Critical couplings of the tail 1/r⁶ − 1/r⁸ outside a hard core, from Birman–Schwinger traces

In the continuum in three dimensions, H = −∇² − g v(r) (ħ = 1, mass ½), with v(r) = 1/r⁶ − 1/r⁸ outside a hard core at r = 1, where the wavefunction vanishes. Bound states with ℓ = 3 appear at couplings g₁ < g₂ < …. Bound the first two from the sums Tₙ = Σⱼ gⱼ⁻ⁿ, then repeat for ℓ = 4 and for ℓ = 5.

Bounds are rounded outwards (lower ones down, upper ones up). Percentages come from the printed numbers.

At zero energy the decaying radial function is f/r⁴, with f″ − 6f′/r = −g v f and f(∞) = 1. It fits the core when the Jost function D(g) = f(1) vanishes. In f = Σ(−g)ⁿfₙ, with f₀ = 1, the step from v fₙ to fₙ₊₁ turns r^(−p) into r^(2−p)/((p − 2)(p + 5)). With D = Σ(−g)ⁿdₙ:

v f₀ = 1/r⁶ − 1/r⁸
f₁ = 1/(44r⁴) − 1/(78r⁶)
d₁ = 1/44 − 1/78 = 17/1716 ≈ 0.009906760
v f₁ = 1/(44r¹⁰) − 61/(1716r¹²) + 1/(78r¹⁴)
f₂ = 1/(5280r⁸) − 61/(291720r¹⁰) + 1/(17784r¹²)
d₂ = 1/5280 − 61/291720 + 1/17784 = 2429/66512160 ≈ 0.00003651964
d₃ ≈ 7.130049×10⁻⁸, d₄ ≈ 8.650312×10⁻¹¹, d₅ ≈ 7.162388×10⁻¹⁴, d₆ ≈ 4.307360×10⁻¹⁷

Decimals are shown rounded, and later steps use unrounded values. D is the determinant Π(1 − g/gⱼ) of a positive kernel, so T₁ = d₁, T₂ = d₁T₁ − 2d₂, and so on by Newton's identities:

T₂ = 289/2944656 − 2429/33256080 = 9949/396301620 ≈ 0.00002510462
T₃ = 9949/40003151760 − 2429/6713815680 + 962033/4497552259200 ≈ 1.008156×10⁻⁷
T₄ ≈ 9.9875575×10⁻¹⁰ − 9.1681149×10⁻¹⁰ + 7.0635681×10⁻¹⁰ − 3.4601246×10⁻¹⁰ ≈ 4.422886×10⁻¹⁰
T₅ ≈ 1.991024×10⁻¹², T₆ ≈ 9.040065×10⁻¹⁵

Positivity means Tₙ^(−1/n) < g₁ < Tₙ₋₁/Tₙ. By Bonferroni's inequalities, the first zero of D cut off at order n is a lower bound for odd n and an upper one for even n. A validated node count gives 219.198 < g₁ < 219.199, and brackets give each printed bound's relative error, from the middle of that interval.

n | Tₙ^(−1/n) | Tₙ₋₁/Tₙ | zero at order n
1 | 100 (54%) | none | 100 (54%)
2 | 199 (9.2%) | 395 (80%) | none
3 | 214.8 (2.0%) | 250 (14%) | 175 (20%)
4 | 218.0 (0.55%) | 228.0 (4.0%) | none
5 | 218.86 (0.15%) | 222.2 (1.4%) | 216.0 (1.5%)
6 | 219.09 (0.049%) | 220.3 (0.50%) | 219.57 (0.17%)

Four traces also define a 2×2 Ritz problem, (T₁ − gT₂)(T₃ − gT₄) = (T₂ − gT₃)², or g² − 1969.460g + 392159.5 = 0. Its roots G₁ ≈ 224.774 and G₂ ≈ 1744.7 give g₁ ≤ 224.8, 1.6 times closer than T₃/T₄, and g₂ ≤ 1745. Taking G₂⁻⁴ ≈ 1.08×10⁻¹³ out of T₄ raises that trace's bound from 218.058 to g₁ ≥ 218.072, which removes 1.2% of its error. Taking G₁⁻² ≈ 0.000019793 out of T₂ gives g₂ ≥ 433, which is 26% below the node count's g₂ ≈ 587.28.

For ℓ = 4, the divisor is (p − 2)(p + 7):
v f₀ = 1/r⁶ − 1/r⁸
f₁ = 1/(52r⁴) − 1/(90r⁶)
d₁ = 1/52 − 1/90 = 19/2340 ≈ 0.008119658
v f₁ = 1/(52r¹⁰) − 71/(2340r¹²) + 1/(90r¹⁴)
f₂ = 1/(7072r⁸) − 71/(444600r¹⁰) + 1/(22680r¹²)
d₂ = 1/7072 − 71/444600 + 1/22680 = 49141/1904666400 ≈ 0.00002580032
d₃ ≈ 4.477945×10⁻⁸, d₄ ≈ 4.930167×10⁻¹¹
T₂ = 361/5475600 − 49141/952333200 = 44347/3095082900 ≈ 0.00001432821
T₃ = 44347/381183894000 − 49141/234574704000 + 47668529/354839350320000 ≈ 4.118875×10⁻⁸
T₄ ≈ 3.344385×10⁻¹⁰ − 3.696724×10⁻¹⁰ + 3.635938×10⁻¹⁰ − 1.972067×10⁻¹⁰ ≈ 1.311532×10⁻¹⁰
Then g² − 2598.872g + 706929.3 = 0, so 295.5 ≤ g₁ ≤ 309 and, from T₃, 518 ≤ g₂ ≤ 2291.

For ℓ = 5, the divisor is (p − 2)(p + 9):
v f₀ = 1/r⁶ − 1/r⁸
f₁ = 1/(60r⁴) − 1/(102r⁶)
d₁ = 1/60 − 1/102 = 7/1020 ≈ 0.006862745
v f₁ = 1/(60r¹⁰) − 9/(340r¹²) + 1/(102r¹⁴)
f₂ = 1/(9120r⁸) − 3/(23800r¹⁰) + 1/(28152r¹²)
d₂ = 1/9120 − 3/23800 + 1/28152 = 7159/374421600 ≈ 0.00001912016
d₃ ≈ 2.981237×10⁻⁸, d₄ ≈ 2.999482×10⁻¹¹
T₂ = 49/1040400 − 7159/187210800 = 783/88405100 ≈ 8.856955×10⁻⁶
T₃ = 261/4293962000 − 7159/54558576000 + 6118109/68406826320000 ≈ 1.900337×10⁻⁸
T₄ ≈ 1.30415281×10⁻¹⁰ − 1.69346377×10⁻¹⁰ + 2.04594701×10⁻¹⁰ − 1.19979298×10⁻¹⁰ ≈ 4.568431×10⁻¹¹
Then g² − 3338.431g + 1194819 = 0, so 384.6 ≤ g₁ ≤ 408 and, from T₃, 617 ≤ g₂ ≤ 2931.

In these two cases node counts give g₁ ≈ 297.96 and 389.32, and g₂ ≈ 712.99 and 851.32, so g₂/g₁ goes from 2.68 to 2.39 and 2.19. Bargmann's 1/T₁ now falls short of g₁ by 59% and 63%, and T₂^(−1/2) by 11% and 14%. Since 408 < 433, the first ℓ = 5 level binds before the second ℓ = 3 level.